Three spins coupled to one boson mode

X and Z are Pauli matrices, a string is a product of them, and a annihilates a boson. Enclose the lowest eigenvalue E₀ of
  (a) H = −Z₁Z₃ + Z₂Z₃ − 3X₁ − X₂ − 2X₃ + a†a + (a + a†)(Z₁ + Z₂ + Z₃)
  (b) H = −Z₁Z₃ + Z₂Z₃ − 2X₁ − 4X₂ − 4X₃ + a†a + (a + a†)(2Z₁ + Z₂ + Z₃)
  (c) H = −Z₁Z₃ − Z₂Z₃ − 3X₁ − 3X₂ − 3X₃ + a†a + (a + a†)(Z₁ + 2Z₂ + 2Z₃)
  (d) H = −Z₁Z₃ − 2Z₂Z₃ − 2X₁ − 3X₂ − 3X₃ + 4a†a + (a + a†)(Z₁ + Z₂ + Z₃)

Bounds are rounded outwards (lower ones down, upper ones up). Percentages come from the rounded numbers as printed.

(a) A mode of frequency ω that couples to a spin operator Q has ωa†a + (a + a†)Q = ω(a + Q/ω)†(a + Q/ω) − Q²/ω. The first term is nonnegative, and is dropped. Here Q²/ω is
  (Z₁ + Z₂ + Z₃)²/1 = 3 + 2Z₁Z₂ + 2Z₁Z₃ + 2Z₂Z₃, for a
so H ≥ −3 + K, with K = −3Z₁Z₃ − Z₂Z₃ − 3X₁ − X₂ − 2X₃ − 2Z₁Z₂. On any set of mutually anticommuting strings P, Σ⟨P⟩² ≤ 1, because the operator Σ⟨P⟩P has the mean Σ⟨P⟩² and squares to that same number. These inequalities can be added with weights. The weighted sets
  2 × {X₁, Z₁Z₂}
  1 × {Z₁Z₃, X₁}
  2 × {Z₁Z₃, X₃}
  1 × {Z₂Z₃, X₂}
add up to 3⟨Z₁Z₃⟩² + ⟨Z₂Z₃⟩² + 3⟨X₁⟩² + ⟨X₂⟩² + 2⟨X₃⟩² + 2⟨Z₁Z₂⟩² ≤ 6. By Cauchy–Schwarz, with each squared coupling divided by its coefficient in that sum,
  ⟨K⟩² ≤ 6·(9/3 + 1 + 9/3 + 1 + 4/2 + 4/2) = 72,
so E₀ ≥ −3 − 6√2 ≥ −11.4853.

For an upper bound, give the spins (⟨Z⟩, ⟨X⟩) = (0.96, 0.28), (0.96, 0.28), (0.96, 0.28), so that ⟨Q⟩ is 2.88 for a. A coherent state with a = −⟨Q⟩/ω adds −⟨Q⟩²/ω, and ⟨H⟩ = −0.96·0.96 + 0.96·0.96 − 3·0.28 − 0.28 − 2·0.28 − 8.2944 = −9.9744.

Hence −11.4853 ≤ E₀ ≤ −9.9744, a gap of 15% of the trial energy's depth below the mean over all spin states with no bosons (at 0). Numerically (uncertified) E₀ ≈ −10.0970, so the lower bound has 92% of the slack.

(b) Here Q²/ω is
  (2Z₁ + Z₂ + Z₃)²/1 = 6 + 4Z₁Z₂ + 4Z₁Z₃ + 2Z₂Z₃, for a
so H ≥ −6 + K, with K = −5Z₁Z₃ − Z₂Z₃ − 2X₁ − 4X₂ − 4X₃ − 4Z₁Z₂. The weighted sets
  1 × {X₁, Z₁Z₂}
  3 × {X₂, Z₁Z₂}
  1 × {Z₁Z₃, X₁}
  4 × {Z₁Z₃, X₃}
  1 × {Z₂Z₃, X₂}
add up to 5⟨Z₁Z₃⟩² + ⟨Z₂Z₃⟩² + 2⟨X₁⟩² + 4⟨X₂⟩² + 4⟨X₃⟩² + 4⟨Z₁Z₂⟩² ≤ 10. By Cauchy–Schwarz,
  ⟨K⟩² ≤ 10·(25/5 + 1 + 4/2 + 16/4 + 16/4 + 16/4) = 200,
so E₀ ≥ −6 − 10√2 ≥ −20.1422.

For an upper bound, give the spins (⟨Z⟩, ⟨X⟩) = (−1, 0), (−0.8, 0.6), (−0.8, 0.6), so that ⟨Q⟩ is −3.6 for a. Then ⟨H⟩ = −(−1)·(−0.8) + (−0.8)·(−0.8) − 4·0.6 − 4·0.6 − 12.96 = −17.92.

Hence −20.1422 ≤ E₀ ≤ −17.92, a gap of 12% of the trial energy's depth below the mean over all spin states with no bosons (at 0). Numerically E₀ ≈ −18.2127, so the lower bound has 87% of the slack.

(c) Here Q²/ω is
  (Z₁ + 2Z₂ + 2Z₃)²/1 = 9 + 4Z₁Z₂ + 4Z₁Z₃ + 8Z₂Z₃, for a
so H ≥ −9 + K, with K = −5Z₁Z₃ − 9Z₂Z₃ − 3X₁ − 3X₂ − 3X₃ − 4Z₁Z₂. The weighted sets
  4 × {X₁, Z₁Z₂}
  2 × {Z₁Z₃, X₁}
  3 × {Z₁Z₃, X₃}
  6 × {Z₂Z₃, X₂}
  3 × {Z₂Z₃, X₃}
add up to 5⟨Z₁Z₃⟩² + 9⟨Z₂Z₃⟩² + 6⟨X₁⟩² + 6⟨X₂⟩² + 6⟨X₃⟩² + 4⟨Z₁Z₂⟩² ≤ 18. By Cauchy–Schwarz,
  ⟨K⟩² ≤ 18·(25/5 + 81/9 + 9/6 + 9/6 + 9/6 + 16/4) = 405,
so E₀ ≥ −9 − 9√5 ≥ −29.1247.

For an upper bound, give the spins (⟨Z⟩, ⟨X⟩) = (0.96, 0.28), (0.96, 0.28), (1, 0), so that ⟨Q⟩ is 4.88 for a. Then ⟨H⟩ = −0.96 − 0.96 − 3·0.28 − 3·0.28 − 23.8144 = −27.4144.

Hence −29.1247 ≤ E₀ ≤ −27.4144, a gap of 6.2% of the trial energy's depth below the mean over all spin states with no bosons (at 0). Numerically E₀ ≈ −27.8315, so the lower bound has 76% of the slack.

(d) Here Q²/ω is
  (Z₁ + Z₂ + Z₃)²/4 = 3/4 + (1/2)Z₁Z₂ + (1/2)Z₁Z₃ + (1/2)Z₂Z₃, for a
so H ≥ −3/4 + K, with K = −(3/2)Z₁Z₃ − (5/2)Z₂Z₃ − 2X₁ − 3X₂ − 3X₃ − (1/2)Z₁Z₂. The weighted sets
  2 × {X₁, Z₁Z₂}
  2 × {Z₁Z₃, X₁}
  3 × {Z₁Z₃, X₃}
  6 × {Z₂Z₃, X₂}
  3 × {Z₂Z₃, X₃}
add up to 5⟨Z₁Z₃⟩² + 9⟨Z₂Z₃⟩² + 4⟨X₁⟩² + 6⟨X₂⟩² + 6⟨X₃⟩² + 2⟨Z₁Z₂⟩² ≤ 16. By Cauchy–Schwarz,
  ⟨K⟩² ≤ 16·((9/4)/5 + (25/4)/9 + 4/4 + 9/6 + 9/6 + (1/4)/2) = 3794/45,
so E₀ ≥ −9.9322.

For an upper bound, give the spins (⟨Z⟩, ⟨X⟩) = (−0.6, 0.8), (−0.6, 0.8), (−0.6, 0.8), so that ⟨Q⟩ is −1.8 for a. Then ⟨H⟩ = −(−0.6)·(−0.6) − 2·(−0.6)·(−0.6) − 2·0.8 − 3·0.8 − 3·0.8 − 0.25·3.24 = −8.29.

Hence −9.9322 ≤ E₀ ≤ −8.29, a gap of 20% of the trial energy's depth below the mean over all spin states with no bosons (at 0). Numerically E₀ ≈ −9.1196, so the upper bound has 51% of the slack.